Kambe's coupling scheme for a Heisenberg magnet on a graph of five sites and five bonds

Site i has spin sᵢ and spin vector Sᵢ (ħ = 1). Find the lowest eigenvalue E₀, and the fields h at which the magnetization jumps when −hΣᵢ Sᵢᶻ is added, for
  (a) H = 5S₁·S₂ + S₁·S₅ + S₂·S₅ + S₃·S₅ + S₄·S₅, with all spins 3/2
  (b) H = S₁·S₂ + S₁·S₅ + S₂·S₅ + S₃·S₅ + S₄·S₅, with spin 1/2 on sites 1, 2, 3 and 4; 1 on site 5
  (c) H = S₁·S₂ + 2S₁·S₅ + 2S₂·S₅ + 2S₃·S₅ + 2S₄·S₅, with all spins 1
  (d) H = −S₁·S₂ + S₁·S₅ + S₂·S₅ + S₃·S₅ + S₄·S₅, with all spins 1

(a) Let A = S₁ + S₂, B = S₃ + S₄, C = A + B, S = C + S₅. Then
  H = 5S₁·S₂ + C·S₅ = (5/2)A² − (1/2)C² + (1/2)S² − 165/8.
These squares commute, a group of spin p has the square p(p + 1), and only the triangle rule ties their spins. For each spin of each group, keep the least sum of the terms within it, with the spins of its two parts that reach it:
  For A, spin 0 gives 0; 1 gives 5; 2 gives 15; 3 gives 30
  For B, spin 0 gives 0; 1 gives 0; 2 gives 0; 3 gives 0
  For C, spin 0 from (0, 0) gives 0; 1 from (0, 1) gives −1; 2 from (0, 2) gives −3; 3 from (0, 3) gives −6; 4 from (1, 3) gives 5 − 10 = −5; 5 from (2, 3) gives 15 − 15 = 0; 6 from (3, 3) gives 30 − 21 = 9
  For S, spin 1/2 from (2, 3/2) gives −3 + 3/8 = −21/8; 3/2 from (3, 3/2) gives −6 + 15/8 = −33/8; 5/2 from (3, 3/2) gives −6 + 35/8 = −13/8; 7/2 from (3, 3/2) gives −6 + 63/8 = 15/8; 9/2 from (3, 3/2) gives −6 + 99/8 = 51/8; 11/2 from (4, 3/2) gives −5 + 143/8 = 103/8; 13/2 from (5, 3/2) gives 195/8; 15/2 from (6, 3/2) gives 9 + 255/8 = 327/8

So E₀ = −33/8 − 165/8 = −99/4, at total spin 3/2. Minimizing each square separately would give −165/4, 67% too low. The slopes of the lower convex hull of the last line are the fields: the magnetization jumps to 5/2 at h = 5/2, to 7/2 at h = 7/2, to 9/2 at h = 9/2, to 11/2 at h = 13/2, to 13/2 at h = 23/2 and to 15/2 at h = 33/2.

(b) With the same groups,
  H = S₁·S₂ + C·S₅ = (1/2)A² − (1/2)C² + (1/2)S² − 7/4.
The least partial sums are
  For A, spin 0 gives 0; 1 gives 1
  For B, spin 0 gives 0; 1 gives 0
  For C, spin 0 from (0, 0) gives 0; 1 from (0, 1) gives −1; 2 from (1, 1) gives 1 − 3 = −2
  For S, spin 0 from (1, 1) gives −1; 1 from (2, 1) gives −2 + 1 = −1; 2 from (2, 1) gives −2 + 3 = 1; 3 from (2, 1) gives −2 + 6 = 4

So E₀ = −1 − 7/4 = −11/4, at total spin 0 or 1. Minimizing each square separately would give −19/4, 73% too low. The magnetization jumps to 2 at h = 2 and to 3 at h = 3.

(c) With the same groups,
  H = S₁·S₂ + 2C·S₅ = (1/2)A² − C² + S² − 4.
The least partial sums are
  For A, spin 0 gives 0; 1 gives 1; 2 gives 3
  For B, spin 0 gives 0; 1 gives 0; 2 gives 0
  For C, spin 0 from (0, 0) gives 0; 1 from (0, 1) gives −2; 2 from (0, 2) gives −6; 3 from (1, 2) gives 1 − 12 = −11; 4 from (2, 2) gives 3 − 20 = −17
  For S, spin 0 from (1, 1) gives −2; 1 from (2, 1) gives −6 + 2 = −4; 2 from (3, 1) gives −11 + 6 = −5; 3 from (4, 1) gives −17 + 12 = −5; 4 from (4, 1) gives −17 + 20 = 3; 5 from (4, 1) gives −17 + 30 = 13

So E₀ = −5 − 4 = −9, at total spin 2 or 3. Minimizing each square separately would give −24, 167% too low. The magnetization jumps to 4 at h = 8 and to 5 at h = 10.

(d) With the same groups,
  H = −S₁·S₂ + C·S₅ = −(1/2)A² − (1/2)C² + (1/2)S² + 1.
The least partial sums are
  For A, spin 0 gives 0; 1 gives −1; 2 gives −3
  For B, spin 0 gives 0; 1 gives 0; 2 gives 0
  For C, spin 0 from (2, 2) gives −3; 1 from (2, 1) gives −3 − 1 = −4; 2 from (2, 0) gives −3 − 3 = −6; 3 from (2, 1) gives −3 − 6 = −9; 4 from (2, 2) gives −3 − 10 = −13
  For S, spin 0 from (1, 1) gives −4; 1 from (2, 1) gives −6 + 1 = −5; 2 from (3, 1) gives −9 + 3 = −6; 3 from (4, 1) gives −13 + 6 = −7; 4 from (4, 1) gives −13 + 10 = −3; 5 from (4, 1) gives −13 + 15 = 2

So E₀ = −7 + 1 = −6, at total spin 3. Minimizing each square separately would give −12, 100% too low. The magnetization jumps to 4 at h = 4 and to 5 at h = 5.